Handy–Bessis bounds for the potential 0.5/r + r³ (three dimensions, ℓ = 2)

A particle in three dimensions has H = ½p² + V(r), with V = 0.5/r + r³ and ħ = m = 1. Its angular momentum is ℓ = 2. Bound the lowest level of this sector, E₀.

Bounds, including derived ones, are rounded outwards (lower ones down, upper ones up). Widths and widening factors come from the printed numbers.

The reduced radial function u obeys −0.5u″ + Uu = Eu, with U = 3r⁻² + 0.5r⁻¹ + r³, and vanishes at the origin like r³. The lowest state has no node, so μₜ = ∫rᵗ Gu dr, with G = r³, are the moments of a positive measure. For a test function Gh, (H − E)Gh = GR with
  R = −0.5h″ − 3r⁻¹h′ + (r³ + 0.5r⁻¹ − E)h.
At E = E₀, ∫GRu dr = 0. Taking h = rᵗ gives
  μₜ₊₃ − Eμₜ + 0.5μₜ₋₁ − 0.5t(t + 5)μₜ₋₂ = 0
With μ₀ = 1, in terms of E, μ₁, μ₋₁ and μ₂,
  μ₃ = E − 0.5μ₋₁
  μ₄ = −0.5 + Eμ₁ + 3μ₋₁
  μ₅ = 7 − 0.5μ₁ + Eμ₂
  μ₆ = E² + 12μ₁ − 0.5Eμ₋₁ − 0.5μ₂

Their Hankel matrix must be positive, also when weighted by r⁻¹. For instance,
  μ₁μ₃ − μ₂² = Eμ₁ − 0.5μ₁μ₋₁ − μ₂² ≥ 0
  μ₂μ₄ − μ₃² = −E² − 0.5μ₂ + Eμ₋₁ + Eμ₁μ₂ + 3μ₂μ₋₁ − 0.25μ₋₁² ≥ 0
Where that fails, some h has R > 0, which the integral above forbids at E₀. At E = 5,
  h = r³ + 50r² − 230r + 270
  h′ = 3r² + 100r − 230
  h″ = 6r + 100
  R = r⁶ + 50r⁵ − 230r⁴ + 265r³ − 249.5r² + 1163r − 1815 + 825r⁻¹
R is positive for r > 0, with minimum 9.0 at r ≈ 1.03. As h > 0 too, the local energy E + R/h exceeds E, and E₀ > 5 (Barta).
At E = 6.56,
  h = r⁷ − 100r⁵ + 697r⁴ − 2064r³ + 2913r² − 1598.4r − 30.65
  h′ = 7r⁶ − 500r⁴ + 2788r³ − 6192r² + 5826r − 1598.4
  h″ = 42r⁵ − 2000r³ + 8364r² − 12384r + 5826
  R = r¹⁰ − 100r⁸ + 690.44r⁷ − 2063.5r⁶ + 3527r⁵ − 6220.72r⁴ + 16357.69r³ − 32687.28r² + 36710.004r − 20989.136 + 4779.875r⁻¹
R is positive for r > 0, with minimum 0.13 at r ≈ 1.63. Here h changes sign at r ≈ 2.38. Kept only where h < 0, so that hR < 0, the test function is a trial state of energy below E, so E₀ < 6.56.
The table has the best bounds found as more moments are used, each with an exactly checked h. Diagonalization guides the search for E. The interval's width is relative to the first excitation energy in this sector, E₁ − E₀ ≈ 4.58.

moments up to | matrix size | E₀ | width | seconds
r⁴ | 3 | ≥ 1.0 | — | 0.02
r⁶ | 4 | ≥ 5.3 | — | 0.03
r⁸ | 5 | [6.25, 8.7] | 0.53 | 0.04
r¹⁰ | 6 | [6.26, 6.53] | 0.059 | 0.05
r¹² | 7 | [6.447, 6.491] | 0.0096 | 0.06
r¹⁴ | 8 | [6.4582, 6.4658] | 0.0017 | 0.07
r¹⁶ | 9 | [6.4596, 6.46135] | 3.8×10⁻⁴ | 0.09
r²⁰ | 11 | [6.461011, 6.461067] | 1.2×10⁻⁵ | 0.1
r²⁴ | 13 | [6.4610518, 6.4610530] | 2.6×10⁻⁷ | 0.1

With moments up to r¹⁰: leaving out the matrix weighted by r⁻¹ widens the interval to [6.26, 6.57], by a factor of 1.15. Any positive factor may multiply both the measure and the test function, which changes the recursion. With moments up to r¹⁰, and factors scaled to the diagonalized state's size:

factor | E₀ | width
exp(−r) | [6.416, 6.55] | 0.029
exp(−3r) | [6.38, 6.479] | 0.022
exp(−7r) | [6.34, 6.61] | 0.059
exp(−0.4r²) | [6.454, 6.481] | 0.0059
exp(−r²) | [6.4601, 6.4617] | 3.5×10⁻⁴
exp(−3r²) | ≤ 7.3 | —

With the factor exp(−r²),
  R = −0.5h″ + (2r − 3r⁻¹)h′ + (r³ − 2r² + 7 + 0.5r⁻¹ − E)h
  μₜ₊₃ − 2μₜ₊₂ + [(2t + 7) − E]μₜ + 0.5μₜ₋₁ − 0.5t(t + 5)μₜ₋₂ = 0
At E = 6.457,
  h = r⁵ − 5.3r⁴ + 5.6r³ + 0.4r² + 4.8r + 31.4
  h′ = 5r⁴ − 21.2r³ + 16.8r² + 0.8r + 4.8
  h″ = 20r³ − 63.6r² + 33.6r + 0.8
  R = r⁸ − 7.3r⁷ + 16.2r⁶ − 0.257r⁵ − 40.7779r⁴ + 30.7908r³ + 37.2172r² − 54.7936r + 16.6502 + 1.3r⁻¹
R is positive for r > 0, with minimum 0.012 at r ≈ 0.926. Also h > 0, so E₀ > 6.457.
At E = 6.49,
  h = r³ − 1.6r² − 1.35r − 6.6
  h′ = 3r² − 3.2r − 1.35
  h″ = 6r − 3.2
  R = r⁶ − 3.6r⁵ + 1.85r⁴ + 2.61r³ + 6.484r² − 16.1885r + 7.159 + 0.75r⁻¹
R is positive for r > 0, with minimum 0.035 at r ≈ 1.09. Here h changes sign at r ≈ 2.87, so E₀ < 6.49.

moments up to | E₀ with this factor | width | seconds
r⁴ | ≥ 6.24 | — | 0.02
r⁶ | [6.24, 6.483] | 0.053 | 0.03
r⁸ | [6.4579, 6.481] | 0.0050 | 0.03
r¹⁰ | [6.4601, 6.4617] | 3.5×10⁻⁴ | 0.04
r¹² | [6.46098, 6.461086] | 2.3×10⁻⁵ | 0.05
r¹⁴ | [6.4610507, 6.461060] | 2.0×10⁻⁶ | 0.06
r¹⁶ | [6.4610516, 6.46105242] | 1.8×10⁻⁷ | 0.08

Together, these bounds put E₀ in [6.4610518, 6.46105242].

Perturbation theory about the Coulomb potential −9/r, whose lowest state is r³ exp(−3r), multiplies that state by 1 + h₁ + h₂ + …, with
  h₁ = (38r − 4r² − 2r³ − r⁴)/12
  h₂ = (250096r² − 59290r³ − 22505r⁴ − 8232r⁵ + 3108r⁶ + 900r⁷ + 189r⁸)/54432
Its partial sums, of the terms as rounded, compare with the best bounds on E₀ as follows.

order | energy term | sum | (sum − nearer bound)/(E₁ − E₀)
0 and 1 | 22/3 ≈ 7.333 | 7.333 | 0.19
2 | −2021/972 ≈ −2.079 | 5.254 | −0.26
3 | ≈ 7.482 | 12.736 | 1.4
4 | ≈ −93.253 | −80.517 | −19

Let E* be the lowest level for ℓ = 3. With test functions r⁴ exp(−r²) h,
  R = −0.5h″ + (2r − 4r⁻¹)h′ + (r³ − 2r² + 9 + 0.5r⁻¹ − E)h
  μₜ₊₃ − 2μₜ₊₂ + [(2t + 9) − E]μₜ + 0.5μₜ₋₁ − 0.5t(t + 7)μₜ₋₂ = 0
  μ₃ = −9 + E − 0.5μ₋₁ + 2μ₂
  μ₄ = −18.5 + 2E − 11μ₁ + Eμ₁ + 3μ₋₁ + 4μ₂
  μ₅ = −28 + 4E − 22.5μ₁ + 2Eμ₁ + 6μ₋₁ − 5μ₂ + Eμ₂
At E = 8.469,
  h = r⁵ − 4.8r⁴ + 3.6r³ + 2r² + 3.03r + 36.83
  h′ = 5r⁴ − 19.2r³ + 10.8r² + 4r + 3.03
  h″ = 20r³ − 57.6r² + 21.6r + 4
  R = r⁸ − 6.8r⁷ + 13.2r⁶ + 5.331r⁵ − 41.4188r⁴ + 21.8816r³ + 42.802r² − 45.33107r + 3.07173 + 6.295r⁻¹
R is positive for r > 0, with minimum 0.0060 at r ≈ 1.62. Also h > 0, so E* > 8.469.
At E = 8.51,
  h = r³ − 4.6r − 10
  h′ = 3r² − 4.6
  h″ = 6r
  R = r⁶ − 2r⁵ − 4.6r⁴ + 5.69r³ + 20.5r² − 26.454r − 7.2 + 13.4r⁻¹
R is positive for r > 0, with minimum 0.038 at r ≈ 1.17. Here h changes sign at r ≈ 2.85, so E* < 8.51.
Moments up to r¹⁶ put E* in [8.4713856, 8.47138631], and E* − E₀ in [2.01033318, 2.01033451].